Completing the square for a quadratic-plus-quartic potential in two dimensions

(a) A particle in two dimensions has H = −∇² + V with V = 4r⁴ − r²/4 (ħ²/2m = 1). E₀ is its lowest energy. Bound E₀ from below by factorizing H, and from above by a trial state.
(b) As in (a), with V = 9r⁴ − r²/4.

Bounds are rounded outwards (lower ones down, upper ones up). Gaps, and the percentages by which bounds miss, come from the rounded numbers as printed.

(a) The ground state has no node, so work among radial states. Here ∇²ψ = ψ″ + ψ′/r, with weight r.

For real W(r), integrating ‖ψ′ + Wψ‖² by parts gives H = A†A + U, with A = d/dr + W and U = V + div W − W², where div W = W′ + W/r (it is enough to treat ψ that vanish near r = 0). As A†A ≥ 0, E₀ ≥ inf U, and a number lies under U if the difference can be written with no negative term.

With W = ar, U = 4r⁴ − (a² + 1/4)r² + 2a, and inf U is largest near a = 1.96. For W = 2r,
  div W = 4 and W² = 4r²
  U = 4r⁴ − 17r²/4 + 4
  U − 17/6 = 4r⁴ − 17r²/4 + 7/6 = 4(r² − 17/32)² + 29/768 ≥ 0
so E₀ ≥ 17/6 > 2.833.

With W = br² + ar, U = (4 − b²)r⁴ − 2abr³ − (a² + 1/4)r² + 3br + 2a, and inf U is largest near a = 1.66 and b = 0.725. For W = 2r²/3 + 5r/3,
  div W = 2r + 10/3 and W² = 4r⁴/9 + 20r³/9 + 25r²/9
  U = 32r⁴/9 − 20r³/9 − 109r²/36 + 2r + 10/3
  U − 82/25 = 32r⁴/9 − 20r³/9 − 109r²/36 + 2r + 4/75 = (r − 4/5)²(32r²/9 + 52r/15 + 3/100) + (16/75)(r − 2/5)² ≥ 0
so E₀ ≥ 82/25 = 3.28.

With W = kr² + br + a, U = (4 − k²)r⁴ − 2bkr³ − (2ak + b² + 1/4)r² + (3k − 2ab)r + 2b − a² + a/r, and inf U is largest near a = 0.127, b = 1.16 and k = 1.24. For W = 6r²/5 + 6r/5 + 9/80,
  div W = 18r/5 + 12/5 + 9/(80r) and W² = 36r⁴/25 + 72r³/25 + 171r²/100 + 27r/100 + 81/6400
  U = 64r⁴/25 − 72r³/25 − 49r²/25 + 333r/100 + 15279/6400 + 9/(80r)
  r(U − 7/2) = 64r⁵/25 − 72r⁴/25 − 49r³/25 + 333r²/100 − 7121r/6400 + 9/80 = (r − 7/8)²[(64/25)r(r − 1/4)² + (72/25)(r − 2/9)² + 311/374400] + (81/41600)(r − 89/72)² ≥ 0
so E₀ ≥ 7/2 = 3.5.

Upper bound. The mean energy of any trial state is at least E₀. The state ψ = e^(−ar²/2) has ⟨rⁿ⁺²⟩/⟨rⁿ⟩ = (n + 2)/(2a), and kinetic energy a. So ⟨H⟩ = a + 8/a² − 1/(4a), which has a minimum near a = 2.49, and a = 5/2 gives E₀ ≤ 5/2 + 32/25 − 1/10 = 92/25 = 3.68.

A more flexible state does better. Take ψ = (1 + r²)φ with φ = e^(−9r²/5), so that ψ′/φ = −18r³/5 − 8r/5. Averaging over the normalized φ², ⟨rⁿ⁺²⟩/⟨rⁿ⟩ = 5(n + 2)/36, so ⟨r²⟩ = 5/18, ⟨r⁴⟩ = 25/162, ⟨r⁶⟩ = 125/972 and ⟨r⁸⟩ = 625/4374. Then
  norm = ⟨r⁴ + 2r² + 1⟩ = 25/162 + 5/9 + 1 = 277/162
  kinetic = ⟨324r⁶/25 + 288r⁴/25 + 64r²/25⟩ = 5/3 + 16/9 + 32/45 = 187/45
  potential = ⟨4r⁸ + 31r⁶/4 + 7r⁴/2 − r²/4⟩ = 1250/2187 + 3875/3888 + 175/324 − 5/72 = 71345/34992
and E₀ ≤ (187/45 + 71345/34992)/(277/162) < 3.623.

So 3.500 ≤ E₀ ≤ 3.623, a gap of 3.4% of the zero-point energy (3.62). Numerically (uncertified) E₀ ≈ 3.6188. On the same scale the lower bounds 2.833, 3.280 and 3.500 miss it by 22%, 9.4% and 3.3%, and the upper bounds 3.680 and 3.623 by 1.7% and 0.12%. In the numerical state, and for the last W, ⟨A†A⟩ makes up 3% of E₀ − 7/2 and ⟨U − 7/2⟩ the other 97%.

(b) With W = ar, U = 9r⁴ − (a² + 1/4)r² + 2a, and inf U is largest near a = 2.59. For W = 5r/2,
  div W = 5 and W² = 25r²/4
  U = 9r⁴ − 13r²/2 + 5
  U − 19/5 = 9r⁴ − 13r²/2 + 6/5 = 9(r² − 13/36)² + 19/720 ≥ 0
so E₀ ≥ 19/5 = 3.8.

With W = br² + ar, U = (9 − b²)r⁴ − 2abr³ − (a² + 1/4)r² + 3br + 2a, and inf U is largest near a = 2.21 and b = 1.07. For W = r² + 9r/4,
  div W = 3r + 9/2 and W² = r⁴ + 9r³/2 + 81r²/16
  U = 8r⁴ − 9r³/2 − 85r²/16 + 3r + 9/2
  U − 109/25 = 8r⁴ − 9r³/2 − 85r²/16 + 3r + 7/50 = (r − 7/10)²(8r² + 67r/10 + 31/700) + (289/2800)(r − 91/85)² ≥ 0
so E₀ ≥ 109/25 = 4.36.

With W = kr² + br + a, U = (9 − k²)r⁴ − 2bkr³ − (2ak + b² + 1/4)r² + (3k − 2ab)r + 2b − a² + a/r, and inf U is largest near a = 0.144, b = 1.55 and k = 1.84. For W = 7r²/4 + 13r/8 + 1/8,
  div W = 21r/4 + 13/4 + 1/(8r) and W² = 49r⁴/16 + 91r³/16 + 197r²/64 + 13r/32 + 1/64
  U = 95r⁴/16 − 91r³/16 − 213r²/64 + 155r/32 + 207/64 + 1/(8r)
  r(U − 37/8) = 95r⁵/16 − 91r⁴/16 − 213r³/64 + 155r²/32 − 89r/64 + 1/8 = (r − 3/4)²[(r − 1/5)²(95r/16 + 50/9) + 5r²/216 + 227r/2160] + 13r⁴/864 + 119r³/6912 ≥ 0
so E₀ ≥ 37/8 = 4.625.

Upper bound. The state ψ = e^(−ar²/2) has ⟨rⁿ⁺²⟩/⟨rⁿ⟩ = (n + 2)/(2a), and kinetic energy a. So ⟨H⟩ = a + 18/a² − 1/(4a), which has a minimum near a = 3.28, and a = 7/2 gives E₀ ≤ 7/2 + 72/49 − 1/14 = 240/49 < 4.898.

A more flexible state does better. Take ψ = (1 + 7r²/6)φ with φ = e^(−7r²/3), so that ψ′/φ = −49r³/9 − 7r/3. Averaging over the normalized φ², ⟨rⁿ⁺²⟩/⟨rⁿ⟩ = 3(n + 2)/28, so ⟨r²⟩ = 3/14, ⟨r⁴⟩ = 9/98, ⟨r⁶⟩ = 81/1372 and ⟨r⁸⟩ = 243/4802. Then
  norm = ⟨49r⁴/36 + 7r²/3 + 1⟩ = 1/8 + 1/2 + 1 = 13/8
  kinetic = ⟨2401r⁶/81 + 686r⁴/27 + 49r²/9⟩ = 7/4 + 7/3 + 7/6 = 21/4
  potential = ⟨49r⁸/4 + 2975r⁶/144 + 101r⁴/12 − r²/4⟩ = 243/392 + 3825/3136 + 303/392 − 3/56 = 8025/3136
and E₀ ≤ (21/4 + 8025/3136)/(13/8) = 24489/5096 < 4.806.

So 4.625 ≤ E₀ ≤ 4.806, a gap of 3.8% of the zero-point energy (4.80). Numerically (uncertified) E₀ ≈ 4.7988. On the same scale the lower bounds 3.800, 4.360 and 4.625 miss it by 21%, 9.1% and 3.6%, and the upper bounds 4.898 and 4.806 by 2.1% and 0.15%. In the numerical state, and for the last W, ⟨A†A⟩ makes up 3% of E₀ − 37/8 and ⟨U − 37/8⟩ the other 97%.